Six quantum particles joined as a network of 9 bonds: bounds from springs

Six distinguishable particles of mass 1 move in the three-dimensional continuum at zero total momentum. They are bonded along 12, 13, 14, 23, 24, 26, 34, 36, 56, and H = Σpᵢ²/2mᵢ + Σ_bonds v(r), with ħ = 1. Bound the ground-state energy E for v = −1/r and v = r^(3/2).

Bounds are rounded outwards (lower ones down, upper ones up), and the constants in their formulas in the safe direction; error margins can move even an exact value by one in its last digit. Percentages come from the printed numbers.

If the kinetic energy is at least Σap², with each p conjugate to its bond, then E is at least the sum of the lowest levels e(a) of ap² + v. The naive split divides each particle's 1/2m equally among its bonds. Any springs kr²/2 on the bonds give a split that wastes nothing: if their ground state has ⟨r²⟩ = (3/2)D on a bond, then a = kD²/2 and p = Σₗ⟨rₗ·r⟩pₗ/⟨r²⟩ (optimized Hall–Post). In the tables D, a and e are rounded down in turn, and sums count each bond of a row. For k = 1 the normal modes' z = ω² solve (z − 3)(z − 4)(z − 5)(z² − 6z + 4) = 0, and are 0.764, 3, 4, 5, 5.24, so Σω = ΣD ≈ 9.13.
bonds | naive a | D | a
12, 13, 24, 34 | 1/6 + 1/8 = 7/24 | 0.963039 | 0.463722
14 | 1/6 + 1/6 = 1/3 | 0.999999 | 0.499999
23 | 1/8 + 1/8 = 1/4 | 0.894427 | 0.399999
26, 36 | 1/8 + 1/6 = 7/24 | 1.029267 | 0.529695
56 | 1/2 + 1/6 = 2/3 | 1.325275 | 0.878176

For v = −1/r, scaling gives e(a) = −0.25/a. The best springs obey k ∝ 1/D^(3/2), solved by iteration (0.06 s) and rounded.
bond | naive e | e at k = 1 | tuned k | D | a | e
12 (×4) | −0.8572 | −0.5392 | 0.88 | 1.0329 | 0.4694 | −0.5326
14 | −0.7500 | −0.5001 | 0.82 | 1.0846 | 0.4823 | −0.5184
23 | −1.0000 | −0.6251 | 1 | 0.9513 | 0.4524 | −0.5527
26 (×2) | −0.8572 | −0.4720 | 0.66 | 1.2519 | 0.5171 | −0.4835
56 | −0.3750 | −0.2847 | 0.18 | 2.9774 | 0.7978 | −0.3134
Summing over bonds gives E ≥ −7.2682 (naive), −4.5107 (k = 1) and −4.4819 (tuned k). Parabolas α + 0.12 kr²/2 that touch v lie above it, so envelope theory gives Σα + (3/2)Σω ≤ −5.9744 + 11.4978 × √0.12, and E ≤ −1.9914. A Gaussian with variances sD has ⟨H⟩ ≤ 2.8745/s − 6.6129/√s, so E ≤ −3.8033 at s = 0.756. Write it as exp(−ρ²/4s). Any function of this hyperradius ρ sees at most −0.76654∇² − 24.305/ρ in 15 dimensions, the operator that reproduces those terms, so E ≤ −3.9318. A sum of 50 Gaussians reaches −4.1577 (10 s).
Thus −4.4819 ≤ E ≤ −4.1577. Relative to the best upper bound, the three splits fall short by 75%, 8.5% and 7.8%, and the envelope misses by 52%. Tuning the springs closes 8% of the gap left at k = 1.

For v = r^(3/2), scaling gives e(a) ≥ 2.70809 a^(3/7). The best springs obey k ∝ 1/D^(1/4), solved by iteration (0.06 s) and rounded.
bond | naive e | e at k = 1 | tuned k | D | a | e
12 (×4) | 1.597 | 1.948187 | 0.98 | 0.973161 | 0.464050 | 1.948777
14 | 1.691 | 2.012101 | 0.97 | 1.012739 | 0.497435 | 2.007672
23 | 1.494 | 1.828592 | 1 | 0.901669 | 0.406503 | 1.841276
26 (×2) | 1.597 | 2.062473 | 0.96 | 1.048806 | 0.527997 | 2.059637
56 | 2.276 | 2.561437 | 0.9 | 1.393951 | 0.874394 | 2.556704
Summing over bonds gives E ≥ 15.043 (naive), 18.319824 (k = 1) and 18.320034 (tuned k). Parabolas α + 1.46 kr²/2 that touch v lie above it, so envelope theory gives Σα + (3/2)Σω ≤ 2.706 + 13.451 × √1.46, and E ≤ 18.959. A Gaussian with variances sD has ⟨H⟩ ≤ 3.36266/s + 19.8018 s^(3/4), so E ≤ 18.3350 at s = 0.428. Functions of its hyperradius see at most −0.896710∇² + 2.63028 ρ^(3/2) in 15 dimensions, so E ≤ 18.3310. A sum of 50 Gaussians reaches 18.3256 (2.8 s).
Thus 18.320034 ≤ E ≤ 18.3256. Relative to the best upper bound, the three splits fall short by 18%, 0.032% and 0.030%, and the envelope misses by 3.5%. Tuning the springs closes 4% of the gap left at k = 1.